Hydrogen in a hard sphere with an axial octupole and a magnetic field

In atomic units and without spin, H = ½(p + A)² − 1/r + 4(2z³ − 3x²z − 3y²z), with A = 2(−y, x, 0), in the continuum ball r < 1, with ψ = 0 at its wall. Enclose E, the lowest level with L_z = −1. Levels are counted within that sector.

Bounds are rounded outwards (lower ones and floors down, upper ones up). Gaps come from the printed numbers.

Split off U = 4(2z³ − 3x²z − 3y²z) + 2(x² + y²), which is at least −8 in the ball. The rest, including 2L_z, separates, and local energies bound its first levels:
level | orbital | at least | with U = −8
1 | 2p | 6.22 | −1.78
2 | 3d | 12.96 | 4.96
3 | 4f | 20.89 | 12.89
4 | 3p | 25.47 | 17.47

Try f = r(1 − r)Y(1, −1), where Y(ℓ, m) are normalized spherical harmonics with Condon–Shortley signs.
  (2z³ − 3x²z − 3y²z)Y(1, −1) = r³[−(6√5/35)Y(2, −1) + (2√30/21)Y(4, −1)], and ⟨r³⟩ = 7/24.
  (x² + y²)Y(1, −1) = r²[(4/5)Y(1, −1) − (2√14/35)Y(3, −1)], and ⟨r²⟩ = 5/12.
With ⟨½p²⟩ = 21/2 and ⟨1/r⟩ = 7/4, E ≤ 10.5 − 1.75 − 2 + 2/3 ≤ 7.42, and the variance is 35.23. Temple's bound E ≥ ⟨H⟩ − variance/(ρ − ⟨H⟩) needs a floor ρ under level 2 but above ⟨H⟩, and 4.96 is too low.

To raise it, replace U by sU − 8(1 − s), so that every level rises with s. A floor ρ for one level then stays valid at larger s. There, each negative root of (H − ρ)v = μ(H − ρ)²v in a basis gives a floor ρ + 1/μ for one of the levels below (Lehmann). With 105 polynomials, and each s chosen beforehand from their Ritz values:
s | floor used | new floors, from level 1 | seconds, given the matrices
0.5 | 17.47 for level 4 | 2.50, 9.21, 17.14 | 0.004
1 | 17.14 for level 3 | 6.75, 13.44 | 0.003
With ρ = 13.44 as the floor for level 2, the single function f gives E ≥ 7.417 − 35.23/6.023 ≥ 1.5. Two orthogonal functions, each normalized, do better:
function | row of H | row of H² | coefficient
r(1 − r)Y(1, −1) | 7.4167, 3.6019 | 90.236, 235.377 | 30
r(1 − r)(r − 5/8)Y(1, −1) | 3.6019, 29.0827 | 235.377, 1395.168 | −5
That mixture has ⟨H⟩ ≈ 6321.5275/925 ≈ 6.8341, ⟨H²⟩ ≈ 45478.5/925 ≈ 49.166 and variance 2.46, so 6.46 ≤ E ≤ 6.84.

Lehmann's lower bound is Temple's for the best mixture. Here it and Ritz's upper bound use polynomials in r, x, y and z that vanish at the wall, and Δ ≈ 6.68 is the distance to level 2.
degree | functions | Lehmann from 13.44 | Ritz | gap/Δ | seconds, given the matrices
2 | 1 | 1.5 | 7.5 | 0.90 | 0.003
3 | 3 | 6.49 | 6.82 | 0.049 | 0.003
4 | 6 | 6.66 | 6.78 | 0.018 | 0.003
5 | 10 | 6.732 | 6.762 | 0.0045 | 0.003
6 | 15 | 6.75788 | 6.75848 | 9.0e-5 | 0.003
8 | 28 | 6.758373 | 6.758440 | 1.0e-5 | 0.003
10 | 45 | 6.75843632 | 6.75843656 | 3.6e-8 | 0.004
The first floor, 4.96, is below E itself.

The best function has ⟨2z³ − 3x²z − 3y²z⟩ ≈ −0.0199 (f has 0) and ⟨x² + y²⟩ ≈ 0.285 (f has 0.333), and its largest weights are 0.9957 on Y(1, −1), 0.0035 on Y(2, −1), 6.1e-4 on Y(4, −1), 1.3e-4 on Y(3, −1) and 1.0e-6 on Y(5, −1) (uncertified).

Scaling the applied fields:
factor | steps in s | level 2's floor before | after | lower | upper
0.1 | 1 | 13.96 | 14.77 | 8.0285 | 8.0286
0.3 | 1 | 11.96 | 14.41 | 7.6716 | 7.6717
0.7 | 1 | 7.96 | 13.80 | 7.0865 | 7.0866
1 | 2 | 4.96 | 13.44 | 6.7584 | 6.7585
1.3 | 2 | 1.96 | 13.16 | 6.5225 | 6.5226